Casimir inequalities for the spin-(½, ½, 5/2, 5/2) Heisenberg polyacene strip

Each cell n ∈ ℤ has spins aₙ, bₙ, cₙ and dₙ of lengths ½, ½, 5/2 and 5/2 (ħ = 1), and

H = Σₙ [2 (aₙ·cₙ + bₙ·dₙ + cₙ·aₙ₊₁ + dₙ·bₙ₊₁) + 3 aₙ·bₙ].

Bound the ground-state energy per cell, e, in exact rationals by adding angular momenta.

Bounds and percentage ranges are rounded outwards (lower ends down, upper ends up), but a fraction's decimal after ≈ is rounded to the nearest. The gap and percentages come from the printed bounds.

Averaged over n, let x = ⟨aₙ·cₙ + bₙ·dₙ + cₙ·aₙ₊₁ + dₙ·bₙ₊₁⟩/4 and y = ⟨aₙ·bₙ⟩, so that e = 8x + 3y. A block here is two groups of spins, with one coupling inside each and one between them. The pairs in a group of total length A add up to [A(A + 1) − Σs(s + 1)]/2, and groups of lengths A ≥ B have a scalar product in [−B(A + 1), AB]. A block's lowest level, averaged over its images under the lattice's symmetries, is a linear inequality on the means, and a linear program combines these.

Single bonds give x ≥ −7/4 and y ≥ −3/4, so e ≥ −14 − 9/4 = −65/4 = −16.25.

Blocks of three spins:
- a₂·(c₁ + c₂) ≥ −½×(5 + 1), so x ≥ −3/2 (the last optimum had −7/4).
- a₁·(b₁ + c₁) ≥ −½×(3 + 1), so x + y ≥ −2 (was −5/2).
Then e = 5x + 3(x + y) ≥ −15/2 − 6 = −27/2 = −13.5. An optimal point is x = −3/2, y = −1/2.

Blocks of four spins:
- a₂·(c₁ + b₂ + c₂) ≥ −½×(11/2 + 1), so 2x + y ≥ −13/4 (was −7/2).
Then e = 2x + 3(2x + y) ≥ −3 − 39/4 = −51/4 = −12.75. An optimal point is x = −3/2, y = −1/4. Such blocks of five or six gain nothing in x and y alone.

All two-group blocks of up to six among seven consecutive spins (ordered a₁, b₁, c₁, d₁, a₂, …), with 10 unknowns, stay at −51/4.

From above, take products of blocks in which two groups at full length are coupled to their least total spin. The projection theorem gives the moments, and a bond between blocks has their product. Periods of 1 and 2 cells were searched.
- Single spins, repeated every cell: point a₁, d₁ up and b₁, c₁ down. Then x = −5/4 and y = −1/4, so e ≤ −43/4 = −10.75.
- Pairs: nothing lower was found.
- Up to five spins, repeated every two cells: couple d₁ + a₂ + d₂ (spin 11/2) with b₂ to total spin 5, pointing down, so that, for example, ⟨a₂·b₂⟩ = −13/44, ⟨d₁·b₂⟩ = −65/44, ⟨aᶻ₂⟩ = −65/132, ⟨dᶻ₁⟩ = −325/132 and ⟨bᶻ₂⟩ = 5/12; likewise c₂ + b₃ + c₃ with a₃, pointing up. Then x = (−4×65/44 − 4×21125/17424)/8 = −46865/34848 and y = −13/44, so e ≤ −25363/2178 ≈ −11.6451.

Numerically, locally translation-invariant density matrices on 7 spins certify e ≥ −12.706 (6 s for the best cluster tried), and a matrix-product state of bond dimension 32 certifies e ≤ −12.565 (2 s). The gap between the rational bounds −51/4 and −25363/2178 is 1.105, about 8.8% of |e| ≈ 12.565. By the numerical bounds, the rational lower bound's own error is 3 to 17% of that gap.

The matrix-product state has x = −1.474 and y = −0.258 (uncertified). Its excess over −51/4, which includes its own error, is the sum of each inequality's slack times its multiplier:

inequality | slack | multiplier | product
x ≥ −3/2 | 0.026 | 2 | 0.052
2x + y ≥ −13/4 | 0.044 | 3 | 0.132

These products, from the rounded means, add up to 0.184.

With coupling J on the y bonds, e = 8x + Jy. The inequalities above give:

J | optimal x, y | e ≥
0 to 4 | −3/2, −1/4 | −12 − (1/4)J
4 to 8 | −5/4, −3/4 | −10 − (3/4)J